A quantum dot of 19 unit cubes in three layers

Layer 1:
· · · · ·
A B · · ·
C · · · ·
· · · · ·

Layer 2:
· D · · E
F G H I J
K L M N O
P · · · ·

Layer 3:
· Q · · ·
· R · · ·
· S · · ·
· · · · ·

Layers are stacked along z, with x to the right and y up the page. Bound the lowest eigenvalue λ of the continuum −∇² in the union of A to S, with ψ = 0 on its surface. Which shared faces matter most to the lower bound?

Bounds are rounded outwards (lower ones down, upper ones up). Gaps and losses come from the printed bounds.

Enlarging the dot lowers λ, so the enclosing 5×4×3 box gives λ ≥ π²(1/25 + 1/16 + 1/9) ≥ 2.108. The ball of the same volume 19, with a radius just under 1.6554, lies lower too (Faber–Krahn), so λ ≥ π²/1.6554² ≥ 3.601. Along a wall-to-wall chord of length ℓ, the kinetic energy is at least π²/ℓ² per unit probability. Summed over the axis-parallel chords through a point, 1/ℓ² is 1/25 + 1/9 + 1/9 = 59/225 in G; 1/25 + 1/9 + 1/4 = 361/900 in F, K and L; 1/4 + 1/4 + 1/4 = 3/4 in A; 1/25 + 1/9 + 1 = 259/225 in J and O; 1/9 + 1/9 + 1 = 11/9 in R; 1/25 + 1/4 + 1 = 129/100 in H, I, M and N; and no less in B, C, D, E, P, Q and S. So λ ≥ 59π²/225 ≥ 2.588.

A plane section, which costs at least its own lowest level (certified separately), can replace two of the chords. Each cube then pays for its section and for the chord normal to it.

normal | sections and their lower bounds | a cheapest cube | λ ≥
x | BDGLQRS 3.26; ACFKP 4.69; EJO 10.96; HM, IN 12.33 | G: 3.26 + π²/25 | 3.65
y | ABFGHIJR 4.30; CKLMNOS 7.64; DQ 12.33; E, P 19.73 | F: 4.30 + π²/9 | 5.39
z | DEFGHIJKLMNOP 2.69; ABC 9.58; QRS 10.96 | G: 2.69 + π²/9 | 3.78

The inscribed 5×2×1 box FGHIJKLMNO gives λ ≤ 129π²/100 ≤ 12.74. A better trial state mixes the normalized ground states of four boxes, each extended by zero: u₁ on FGHIJKLMNO (5×2×1, level 12.74), u₂ on DGLQRS (1×3×2, level 13.44), u₃ on ABFG (2×1×2, level 14.81) and u₄ on ACFK (1×2×2, level 14.81). Where they overlap, (∫uᵢuⱼ, ∫∇uᵢ·∇uⱼ) is (0.221, 0.879) for u₁u₂; (0.164, 0.876) for u₁u₃; (0.104, 0.558) for u₁u₄; (0.136, 0.151) for u₂u₃; (0.360, 2.67) for u₃u₄. These are rounded to the safe side, and ψ = 10u₁ + 9u₂ + 6u₃ + 3u₄ has ∫ψ² ≥ 319.348 and ∫|∇ψ|² ≤ 3438.338, so λ ≤ 10.77.

Hersch's method gives each shared face its own number p, and adds p∫ψ² over that face to the energy on one side and −p∫ψ² on the other, which changes nothing in total. Each cube then separates into intervals with these Robin coefficients at their ends (∞ at walls), and λ is at least the lowest cube's level. The table gives each interval's two coefficients and its ground state, with rounded constants and coordinates measured within the cube, and adds up the exact levels, each rounded down.

cube | x ends: ground state | y | z | level ≥
A | (∞, 0.3): sin(1.74x) | (1.1, ∞): sin(2.06(1−y)) | (∞, −0.9): sin(0.542z) | 3.03 + 4.24 + 0.29 = 7.56
B | (−0.3, ∞): sin(1.35(1−x)) | (∞, ∞): sin(πy) | (∞, −2.1): sinh(2.03z) | 1.82 + 9.86 − 4.12 = 7.56
C | (∞, ∞): sin(πx) | (∞, −1.1): sinh(0.553y) | (∞, −1.6): sinh(1.43z) | 9.86 − 0.31 − 2.04 = 7.51
D | (∞, ∞): sin(πx) | (−2.6, ∞): sinh(2.57(1−y)) | (∞, 1.4): sin(2.15z) | 9.86 − 6.61 + 4.61 = 7.86
E | (∞, ∞): sin(πx) | (−3.5, ∞): sinh(3.49(1−y)) | (∞, ∞): sin(πz) | 9.86 − 12.21 + 9.86 = 7.51
F | (∞, −1): x | (0.6, ∞): sin(1.88(1−y)) | (0.9, ∞): sin(1.99(1−z)) | 3.53 + 3.97 = 7.50
G | (1, 2.4): sin(1.56(1−x) + 0.58) | (0.6, 2.6): sin(1.45(1−y) + 0.51) | (2.1, 1.9): cos(1.72z − 0.88) | 2.44 + 2.11 + 2.95 = 7.50
H | (−2.4, 2.1): cosh(2.40(1−x) + 1.3) | (0.7, ∞): sin(1.92(1−y)) | (∞, ∞): sin(πz) | −5.78 + 3.68 + 9.86 = 7.76
I | (−2.1, 2): cosh(2.10(1−x) + 1.8) | (−0.1, ∞): sin(1.50(1−y)) | (∞, ∞): sin(πz) | −4.42 + 2.26 + 9.86 = 7.70
J | (−2, ∞): sinh(1.92(1−x)) | (0, 3.5): cos(1.23y) | (∞, ∞): sin(πz) | −3.67 + 1.51 + 9.86 = 7.70
K | (∞, −0.1): sin(1.50x) | (3.5, −0.6): sin(0.633y + 0.18) | (1.6, ∞): sin(2.20(1−z)) | 2.26 + 0.40 + 4.83 = 7.49
L | (0.1, 1.8): sin(1.11(1−x) + 0.55) | (∞, −0.6): sin(1.05y) | (∞, 2.2): sin(2.33z) | 1.22 + 1.10 + 5.41 = 7.73
M | (−1.8, 2.2): sinh(1.79(1−x) + 1.1) | (∞, −0.7): sin(0.921y) | (∞, ∞): sin(πz) | −3.21 + 0.84 + 9.86 = 7.49
N | (−2.2, 2.2): exp(−2.2x) | (∞, 0.1): sin(1.63y) | (∞, ∞): sin(πz) | −4.84 + 2.66 + 9.86 = 7.68
O | (−2.2, ∞): sinh(2.14(1−x)) | (∞, 0): sin(πy/2) | (∞, ∞): sin(πz) | −4.58 + 2.46 + 9.86 = 7.74
P | (∞, ∞): sin(πx) | (∞, −3.5): sinh(3.49y) | (∞, ∞): sin(πz) | 9.86 − 12.21 + 9.86 = 7.51
Q | (∞, ∞): sin(πx) | (−1.3, ∞): sinh(0.978(1−y)) | (−1.4, ∞): sinh(1.14(1−z)) | 9.86 − 0.96 − 1.31 = 7.59
R | (∞, ∞): sin(πx) | (0.1, 1.3): cos(1.01y − 0.099) | (−1.9, ∞): sinh(1.80(1−z)) | 9.86 + 1.01 − 3.24 = 7.63
S | (∞, ∞): sin(πx) | (∞, −0.1): sin(1.50y) | (−2.2, ∞): sinh(2.14(1−z)) | 9.86 + 2.26 − 4.58 = 7.54

Hence λ ≥ 7.49, set by K and M, which beats the planes' 5.39. Subdividing tightens this. Each row below uses the optimal p on its grid for the lower bound, and Rayleigh–Ritz with piecewise triquadratic functions for the upper one. Graded parts grow as 1:3:5 from both ends.

parts per side | numbers p | functions | lower | upper | gap/upper | time
1 | 26 | 53 | 7.58 | 9.08 | 17% | 10 ms
2 equal | 332 | 771 | 7.91 | 8.88 | 11% | 50 ms
4 equal | 3152 | 7847 | 8.29 | 8.78 | 5.6% | 0.6 s
4 graded | 3152 | 7847 | 8.42 | 8.75 | 3.8% | 0.6 s
6 graded | 11196 | 28523 | 8.55 | 8.73 | 2.1% | 5.8 s

The undivided cubes give 7.581 with optimal p. Here one face at a time is held at p = 0, a plain Neumann cut, and the others are re-optimized.

face | size of its best p | λ ≥ | loss
B–G | 2.07 | 6.856 | 0.725
G–H | 2.44 | 6.862 | 0.719
D–G | 2.65 | 6.868 | 0.713
G–R | 1.93 | 6.883 | 0.698
L–S | 2.18 | 7.054 | 0.527
F–G | 0.94 | 7.217 | 0.364
G–L | 0.68 | 7.342 | 0.239
C–K | 1.65 | 7.344 | 0.237
L–M | 1.78 | 7.417 | 0.164
K–P | 3.49 | 7.448 | 0.133
A–F | 0.90 | 7.458 | 0.123
A–C | 1.03 | 7.513 | 0.068
F–K | 0.53 | 7.528 | 0.053
D–Q | 1.40 | 7.546 | 0.035

No other face costs more than the last row. The largest p, 3.49 at E–J (tied with one other), isn't the most needed: its two cubes hold <0.1% of the best trial state, and those of B–G hold 43%.